Density-matrix conditions for a C₁₀H₁₀ non-Kekulé diradical with one hexagon in the Pariser–Parr–Pople model

The molecule is C₁₀H₁₀, with the SMILES [CH2]C(=C)c1ccc([CH2])cc1. Its 10 carbons, numbered in that order, have one π orbital each, and the 10 bonds are 1–2–3, 4–5–6–7–8, 9–10, 2–4, 4–10 and 7–9. The Hamiltonian is H = −t Σ hᵢⱼ + U Σ nᵢ↑nᵢ↓ + Σ Vᵢⱼ(nᵢ − 1)(nⱼ − 1), where hᵢⱼ = Σσ (c†ᵢσ cⱼσ + h.c.) hops along a bond. Here t = 2.4 eV and U = 8 eV. The geometry is idealized as flat, with bonds of 1.4 Å, regular rings, radial bonds from the rings and 120° angles in the chains; 1–2–4–5 is trans. The last sum has each pair of atoms once. At r Å apart, Vᵢⱼ is the screened form U/(2√(1 + 0.6117r²)) rounded to 0.01 eV, which at the shortest distances gives 2.70 eV at 1.40 Å, 1.87 eV at 2.42 Å and 1.66 eV at 2.80 Å.

We bound E₀, the lowest energy of this finite lattice model with 10 π electrons and any spin, by minimizing ⟨H⟩ under conditions that every two-electron density matrix obeys. The dual solutions are verified in interval arithmetic.

Bounds are rounded outwards (lower ones down, upper ones up). Gaps, gains and their percentages come from the printed numbers.

The Hückel levels are ±5.367, ±4.157, ±2.400 (twice) and 0 (twice) eV, so 10 free electrons leave an open shell, with two in the two orbitals at 0 eV. The best determinant found, with Sᶻ = 1, gives E₀ ≤ −16.933 eV and a Lanczos vector of spin 1 over 63,504 determinants gives E₀ ≤ −18.376 eV, a correlation energy of 1.443 eV.

Averaged over spin rotations and the symmetry (1↔3, 5↔10, 6↔9), the one- and two-electron density matrices have 1391 distinct entries, which fix ⟨H⟩ and are tied by ⟨Σnᵢ⟩ = 10 and ⟨c†c(Σnᵢ − 10)⟩ = 0. Condition D asks for ⟨A†A⟩ ≥ 0 for every combination A of products cc, which gives blocks of 55 singlet and 45 triplet pairs. Alone, it lets all 45 electron pairs take the ground state of two electrons with the one-body terms divided by 9, after the products of charges are expanded. That energy is at least −3.3126 eV for a singlet and −3.3104 eV for a triplet, so E₀ ≥ 78.56 + 45×(−3.3126) = −70.5070 eV. This puts 5.51 electrons in one orbital.

Q does the same for c†c†, and G for c†c less a constant, with 100 charge and 100 spin operators. T1 and T2 ask for ⟨A†A + AA†⟩ ≥ 0 with A made of ccc or of c†cc, in which three-electron terms cancel. Here their terms lie on at most two atoms or on one of the 13 connected triples. Symmetry splits the blocks further.

conditions | largest block | seconds | E₀ ≥ | gap/correlation energy
DQ | 34 | 2.6 | −22.491 | 285%
DG | 58 | 6.1 | −19.070 | 48%
DQG | 58 | 6.9 | −18.924 | 38%
DQG + T1 | 64 | 8.7 | −18.768 | 27%
DQG + T2 terms within a bond | 58 | 7.4 | −18.924 | 38%
DQG + T2 terms on any two atoms | 160 | 10 | −18.754 | 26%
DQG + T1 + T2 | 199 | 18 | −18.640 | 18%

The optima found violate the missing conditions by these lowest eigenvalues, for A with a unit vector of coefficients over distinct products of spin orbitals.

optimum | Q (singlet, triplet) | G (charge, spin) | T1 (spin ½, 3/2) | T2 (spin ½, 3/2)
D | −4.0, −4.0 | −20, −22 | −3.9, −1.5 | −13, −12
DQ | imposed | −4.0, −3.9 | −0.50, −0.50 | −4.0, −3.9
DG | −0.048, −0.015 | imposed | −0.042, −0.021 | −0.060, −0.023
DQG | imposed | imposed | −0.011, −0.019 | −0.019, −0.020
DQG + T1 | imposed | imposed | imposed | −0.015, −0.011

A most violated T2 operator at the DQG optimum has 0.0%, 0.2% and 99.8% of its weight on one, two and three atoms. Of the 0.284 eV that T1 and T2 gain together, T1 alone brings 55% and T2 within bonds 0%. Taking one block out of DQG lowers its unrounded bound (in eV) by 2.622 for G's charge block, 0.631 for G's spin block, 0.123 for D's singlets, 0.123 for Q's singlets, 0.005 for D's triplets and 0.005 for Q's triplets. Some of the uncertified optimal moments compare with the symmetry-averaged trial state's as follows.

moment | DQ | DQG | all five | trial state
⟨n₁↑n₁↓⟩ | 0.00007 | 0.087 | 0.090 | 0.095
⟨n₂↑n₂↓⟩ | 0.0002 | 0.165 | 0.173 | 0.176
⟨n₄↑n₄↓⟩ | 0.001 | 0.156 | 0.171 | 0.179
⟨n₅↑n₅↓⟩ | 0.001 | 0.156 | 0.162 | 0.169
⟨n₆↑n₆↓⟩ | 0.0005 | 0.147 | 0.156 | 0.163
⟨h₁₂⟩ | 0.001 | 1.163 | 1.157 | 1.180
⟨h₂₄⟩ | 0.002 | 0.738 | 0.754 | 0.692
⟨h₄₅⟩ | 0.007 | 1.083 | 1.097 | 1.112
⟨h₅₆⟩ | 0.006 | 1.307 | 1.305 | 1.317
⟨h₆₇⟩ | 0.004 | 0.991 | 1.008 | 1.016
⟨S₁·S₂⟩ | −0.0002 | −0.301 | −0.281 | −0.280
⟨S₂·S₄⟩ | −0.0005 | −0.121 | −0.113 | −0.083
⟨S₄·S₅⟩ | −0.003 | −0.219 | −0.216 | −0.207
⟨S₅·S₆⟩ | −0.002 | −0.314 | −0.303 | −0.294
natural occupation 4 | 1.001 | 1.863 | 1.861 | 1.867
natural occupation 5 | 1.000 | 1.000 | 1.000 | 1.000
natural occupation 6 | 1.000 | 1.000 | 0.999 | 1.000
natural occupation 7 | 0.999 | 0.137 | 0.141 | 0.133

As the electron number N varies, the first three rungs give these lower bounds.

N | best determinant | trial spin | E₀ ≤ | DQ | DG | DQG | last gap/correlation energy
8 | −18.601 | 0 | −20.348 | −22.746 | −20.812 | −20.691 | 20%
9 | −18.700 | 1/2 | −20.379 | −23.776 | −21.195 | −21.018 | 38%
10 | −16.933 | 1 | −18.376 | −22.491 | −19.070 | −18.924 | 38%
11 | −10.700 | 1/2 | −12.379 | −15.776 | −13.765 | −13.018 | 38%
12 | −2.601 | 0 | −4.348 | −6.746 | −5.642 | −4.691 | 20%